A ring of 23 squares around 1/10 of a flux quantum

· A B C D E ·
· F ○ ○ G H ·
· I J ○ ○ K L
· M N ○ O P ·
Q R S T U · ·
· · V W · · ·

A flux f = 1/10 threads the hole ○, and the lettered unit squares are field-free, with Neumann walls. Bound the lowest eigenvalue λ₁ of the continuum magnetic Laplacian.

Bounds, including those on the difference between two levels, are rounded outwards (lower ones down, upper ones up). Gaps and that difference come from the printed bounds.

For an upper bound, let ψ have constant modulus, and let its phase change only across the strips from the hole to the outside: B, C and F of length 1; DG, GH, IJ, KL, MN, OP, OU and TW of length 2; JNSV of length 4. They cross at right angles in G, J, N and O, and add like resistors, to Σ1/length = 29/4, so λ₁ ≤ (π/5)²/(23×29/4) ≤ 0.00237.

From below, split ψ into its means on the squares and a remainder, which costs at least π². That gives 1/λ₁ ≤ 1/a + 1/π², where a is the lowest level of the squares' graph Laplacian, with the phase π/5 on ST and VW. Less 0.0013, that matrix has these Gaussian pivots:

square | neighbours | diagonal | pivot
A | B F | 1.9987 | 1.999
B | A C | 1.9987 | 1.498
C | B D | 1.9987 | 1.331
D | C E G | 2.9987 | 2.248
E | D H | 1.9987 | 1.554
F | A I | 1.9987 | 1.212
G | D H | 1.9987 | 1.409
H | E G K | 2.9987 | 1.161
I | F J M | 2.9987 | 2.139
J | I N | 1.9987 | 1.531
K | H L P | 2.9987 | 2.125
L | K | 0.9987 | 0.528
M | I N R | 2.9987 | 2.382
N | J M S | 2.9987 | 1.625
O | P U | 1.9987 | 1.999
P | K O | 1.9987 | 0.601
Q | R | 0.9987 | 0.999
R | M Q S | 2.9987 | 1.385
S | N R T V | 3.9987 | 2.076
T | S U W | 2.9987 | 2.517
U | O T | 1.9987 | 0.650
V | S W | 1.9987 | 1.339
W | T V | 1.9987 | 6.8×10⁻⁵

All 23 are positive, so a > 0.0013 and λ₁ ≥ 0.00129. On Crouzeix–Raviart triangles of diameter h:

h | edges | Liu's bound | linear Ritz | gap/Ritz | time
1 | 157 | 0.00147 | 0.00189 | 22% | 30 ms
1/2 | 590 | 0.00157 | 0.00174 | 9.8% | 60 ms
1/4 | 2284 | 0.001616 | 0.001684 | 4.0% | 0.1 s
1/8 | 8984 | 0.001635 | 0.001662 | 1.6% | 0.5 s

Given Liu's bound on a higher level, Lehmann–Goerisch with quartic elements encloses two.

f | graph bound | given | λ₁ | λ₂ | strips' bound
1/16 | 0.000508 | λ₃ ≥ 0.236 | 0.0006445 to 0.0006446 | 0.1210 to 0.1211 | π²/10672 ≤ 0.000925
1/10 | 0.00129 | λ₃ ≥ 0.242 | 0.001648 to 0.001649 | 0.1165 to 0.1167 | 4π²/16675 ≤ 0.00237
1/8 | 0.00202 | λ₃ ≥ 0.248 | 0.002572 to 0.002573 | 0.1128 to 0.1129 | π²/2668 ≤ 0.00370
1/4 | 0.00804 | λ₃ ≥ 0.282 | 0.01018 to 0.01019 | 0.08959 to 0.08960 | π²/667 ≤ 0.0148
3/8 | 0.0175 | λ₃ ≥ 0.325 | 0.02227 to 0.02228 | 0.06578 to 0.06579 | 9π²/2668 ≤ 0.0333
7/16 | 0.0231 | λ₃ ≥ 0.346 | 0.02909 to 0.02911 | 0.05584 to 0.05585 | 49π²/10672 ≤ 0.0454
1/2 | 0.0265 | λ₃ ≥ 0.357 | 0.03304 to 0.03305 | 0.05084 to 0.05085 | 4π²/667 ≤ 0.0592

At f = 1/2 they avoid crossing by 0.0177 to 0.0179, and the lower quartic state has these probabilities, in percent and uncertified:

   ·  1.8  0.7 <0.1  0.3  0.7    ·
   ·  3.4    ○    ○  0.7  1.2    ·
   ·  5.6  6.2    ○    ○  2.4  2.5
   ·  6.9  7.0    ○  5.0  3.8    ·
 8.0  7.7  7.5  7.1  6.1    ·    ·
   ·    ·  7.8  7.6    ·    ·    ·